Is the CCSD density matrix that of any state? H₃NCl⁺ with N–Cl at 2.1 Å, (8e, 8o)

The model geometry is C3v, with these bond lengths in Å: N–Cl 1.74; each N–H 1.03. Angle: H1–N–H2 109°. From there N–Cl is set to 2.1 Å, the pieces moving rigidly. H is the Coulomb Hamiltonian of 8 electrons in the 8 natural orbitals of a ¹A′ CASSCF/cc-pVDZ solution, with 9 inner orbitals (7 a′, 2 a″) kept full. This finite model is defined by its integrals in double precision, and its lower bounds say nothing about the continuum.

Orbitals (Cs labels; main atomic weights):
1 (a′): σ(N–H); N 2s 60%, H 1s 34%
2 (a′): σ(N–H1); N 2p 66%, H1 1s 22%
3 (a″): σ(N–H2, N–H3); N 2p 66%, H2/H3 1s 33%
4 (a′): σ(N–Cl); N 2p 52%, Cl 3p 39%
5 (a′): σ*(N–Cl); Cl 3p 57%, N 2p 33%
6 (a′): σ*(N–H1); H1 1s 40%, N 2p 28%, non-valence 11%
7 (a″): σ*(N–H2, N–H3); H2/H3 1s 61%, N 2p 28%, non-valence 11%
8 (a′): σ*(N–H); H 1s 58%, N 2s 26%, non-valence 10%

The determinant Φ with occupations |22220000⟩ lies at −515.3481 hartree. E is H's lowest singlet eigenvalue, in millihartree (mEh) from there, and −E will be called the correlation energy. Which positivity conditions do the CCSD moments break, and does that take the CCSD energy below E?

Energy bounds are rounded outwards (lower ones down, upper ones up), and the Hartree–Fock, MP2, CCSD and CCSD(T) energies towards E. The bounds' gaps, and the percentages that follow, come from the printed numbers.

⟨H⟩ is linear in the one- and two-electron density matrices (the moments), so its minimum under conditions that every state obeys is a lower bound, here certified in interval arithmetic. The minimizing moments are called the optimum. With annihilators a, occupations n = a†a and their total N, ⟨B†B⟩ ≥ 0 for any linear combination B of monomials aa (D), a†a† (Q) or a†a (G). For aaa (T1) or a†aa (T2), the three-electron terms cancel in ⟨B†B + BB†⟩ ≥ 0. The moments are spin-invariant, and obey the sum rules ⟨X(N − 8)⟩ = ⟨XS_z⟩ = 0 for X = 1 or a†a.

Full CI (924 ¹A′ functions) gives a state Ψ with the leading weights |22220000⟩ 0.923, |22202000⟩ 0.040, |20220200⟩ 0.0040, |22020020⟩ 0.0040, |11220101⟩ 0.0039, |12120011⟩ 0.0039. Ψ proves E ≤ −132.228 and is numerically exact, so a lower bound's gap to that is its own slack. MP2, CCSD (iterated from the CISD amplitudes) and CCSD(T) are floating-point values for the same H, on the restricted Hartree–Fock solution that Φ relaxes to. Its HOMO–LUMO gap is 0.67 hartree. In mEh from Φ, it lies at −0.221, MP2 at −113.549, CCSD at −131.197 and CCSD(T) at −131.559.

The CCSD moments are symmetrized matrix elements between its left (Λ) and right states. They obey the sum rules and give its energy, but since the two states differ, squares need not be positive. Like the optima, they are uncertified. In this selection, n with no arrow counts both spins, and S is an orbital's spin.
rounded mean of | Ψ | CCSD | DQG+T1+T2 | DQG
n₁ | 1.984 | 1.984 | 1.984 | 1.977
n₂, n₃ | 1.976 | 1.976 | 1.975 | 1.972
n₄ | 1.906 | 1.909 | 1.906 | 1.901
n₅ | 0.094 | 0.091 | 0.094 | 0.099
n₆, n₇ | 0.023 | 0.022 | 0.023 | 0.027
n₈ | 0.019 | 0.018 | 0.019 | 0.023
a†₅↑a†₅↓a₄↓a₄↑ | −0.198 | −0.197 | −0.198 | −0.207
a†₆↑a†₆↓a₂↓a₂↑ | −0.066 | −0.065 | −0.066 | −0.068
a†₈↑a†₈↓a₁↓a₁↑ | −0.038 | −0.038 | −0.038 | −0.028
S₂·S₆ | −0.006 | −0.006 | −0.006 | −0.006
S₄·S₅ | −0.005 | −0.005 | −0.005 | −0.004

An eigenvalue is the least value of a condition's mean square over B with coefficients of norm 1. For the CCSD moments:
condition | eigenvalue | its operator B
D | −0.00014 | 0.76 a₅↓a₅↑ − 0.33 a₆↓a₆↑ − 0.33 a₇↓a₇↑ + 0.25 a₈↓a₅↑ − 0.25 a₈↑a₅↓ + …
Q | −0.00014 | 0.81 a†₄↑a†₄↓ + 0.27 a†₁↑a†₄↓ − 0.27 a†₁↓a†₄↑ − 0.26 a†₂↑a†₂↓ − 0.26 a†₃↑a†₃↓ + …
G | −0.00016 | 0.64 a†₄↑a₅↓ − 0.46 a†₂↑a₆↓ + 0.46 a†₃↑a₇↓ + 0.31 a†₁↑a₈↓ + 0.16 a†₁↑a₅↓ + …
T1 | above −10⁻⁵ | –
T2 | −0.00026 | 0.52 n₅↑a₄↑ + 0.46 n₅↓a₄↑ − 0.37 n₄↓a₄↑ − 0.29 a†₄↓a₅↓a₅↑ + 0.16 n₆↑a₄↑ + …

CCSD violates D, for example on orbitals 2 [σ(N–H1)], 3 [σ(N–H2, N–H3)], 6 [σ*(N–H1)] and 7 [σ*(N–H2, N–H3)]. Take B₁ = a₃↑a₂↑ and B₂ = a₇↑a₆↑.
rounded mean of | Ψ | CCSD
B₁†B₁ = n₂↑n₃↑ | 0.976192 | 0.976547
B₂†B₂ = n₆↑n₇↑ | 0.000584 | 0.000367
B₁†B₂ = a†₂↑a†₃↑a₇↑a₆↑ | 0.019841 | 0.019425
In the last column the cross term's size exceeds the Cauchy–Schwarz limit √(0.976547×0.000367) = 0.018931. For B = B₁ − 45B₂, ⟨B†B⟩ = 0.976547 + 2025×0.000367 − 90×0.019425 = −0.028528, against 0.373102 in Ψ.

CCSD violates Q, for example on orbitals 1 [σ(N–H)], 4 [σ(N–Cl)] and 5 [σ*(N–Cl)]. Take B₁ = a†₅↑a†₅↓, B₂ = a†₄↑a†₄↓ and B₃ = a†₁↑a†₁↓.
rounded mean of | Ψ | CCSD
B₁†B₁ = (1−n₅↑)(1−n₅↓) = 1 − n₅↑ − n₅↓ + n₅↑n₅↓ | 0.94841 | 0.94958
B₂†B₂ = (1−n₄↑)(1−n₄↓) = 1 − n₄↑ − n₄↓ + n₄↑n₄↓ | 0.04178 | 0.04070
B₃†B₃ = (1−n₁↑)(1−n₁↓) = 1 − n₁↑ − n₁↓ + n₁↑n₁↓ | 0.00223 | 0.00213
B₁†B₂ = a₅↓a₅↑a†₄↑a†₄↓ = a†₄↑a†₄↓a₅↓a₅↑ | −0.19842 | −0.19659
B₁†B₃ = a₅↓a₅↑a†₁↑a†₁↓ = a†₁↑a†₁↓a₅↓a₅↑ | −0.01170 | −0.01161
B₂†B₃ = a₄↓a₄↑a†₁↑a†₁↓ = a†₁↑a†₁↓a₄↓a₄↑ | 0.00283 | 0.00282
For B = B₁ + 5B₂ − B₃, the last column gives ⟨B†B⟩ = 0.94958 + 25×0.04070 + 0.00213 − 10×0.19659 + 2×0.01161 − 10×0.00282 = −0.00167, against 0.00604 in Ψ.

CCSD violates G, for example on orbitals 2 [σ(N–H1)], 4 [σ(N–Cl)], 5 [σ*(N–Cl)], 6 [σ*(N–H1)] and 8 [σ*(N–H)]. Take B₁ = a†₆↑a₄↓, B₂ = a†₂↑a₈↓ and B₃ = a†₂↑a₅↓.
rounded mean of | Ψ | CCSD
B₁†B₁ = n₄↓(1−n₆↑) = n₄↓ − n₄↓n₆↑ | 0.943689 | 0.944422
B₂†B₂ = (1−n₂↑)n₈↓ = n₈↓ − n₂↑n₈↓ | 0.002570 | 0.002400
B₃†B₃ = (1−n₂↑)n₅↓ = n₅↓ − n₂↑n₅↓ | 0.002037 | 0.001333
B₁†B₂ = a†₄↓a₆↑a†₂↑a₈↓ = −a†₂↑a†₄↓a₈↓a₆↑ | 0.008299 | 0.008146
B₁†B₃ = a†₄↓a₆↑a†₂↑a₅↓ = a†₂↑a†₄↓a₆↑a₅↓ | 0.034795 | 0.034077
B₂†B₃ = (1 − n₂↑)a†₈↓a₅↓ | −0.000214 | −0.000235
For B = B₁ − 6B₂ − 25B₃, the last column gives ⟨B†B⟩ = 0.944422 + 36×0.002400 + 625×0.001333 − 12×0.008146 − 50×0.034077 − 300×0.000235 = −0.008155, against 0.405796 in Ψ.

The lower bounds L are:
conditions | L | gap over −E | seconds
DQ | −809.386 | 512% | 0.4
DQG | −148.239 | 12% | 0.6
DQG+T1 | −136.958 | 3.6% | 1.3
DQG+T1+T2 | −132.681 | 0.34% | 11
Each comes with an identity ⟨H⟩ − L = a sum of squares, which holds for any moments that obey the sum rules. Split by condition, the certificates found give, in mEh:
certificate | moments | D | Q | G | T1 | T2 | rounding | ⟨H⟩ − L
DQ | Ψ | 329.853 | 347.304 | – | – | – | 0.001 | 677.158
DQ | CCSD | 330.506 | 347.682 | – | – | – | 0.001 | 678.189
DQG | Ψ | 1.702 | 1.844 | 12.464 | – | – | 0.001 | 16.011
DQG | CCSD | 1.670 | 1.747 | 13.624 | – | – | 0.001 | 17.042
DQG+T1 | Ψ | 0.078 | 0.154 | 1.646 | 2.851 | – | 0.001 | 4.730
DQG+T1 | CCSD | 0.001 | 0.038 | 2.854 | 2.867 | – | 0.001 | 5.761
DQG+T1+T2 | Ψ | 0.004 | 0.003 | 0.182 | 0.000 | 0.264 | 0.000 | 0.453
DQG+T1+T2 | CCSD | 0.002 | −0.001 | 0.917 | 0.000 | 0.567 | −0.001 | 1.484

CCSD is at least 1.031 mEh above E (about 0.78% of −E), although no state has its moments. CCSD(T) is at least 0.669 mEh above E (about 0.51% of −E). MP2 is at least 18.679 mEh above E (about 14% of −E).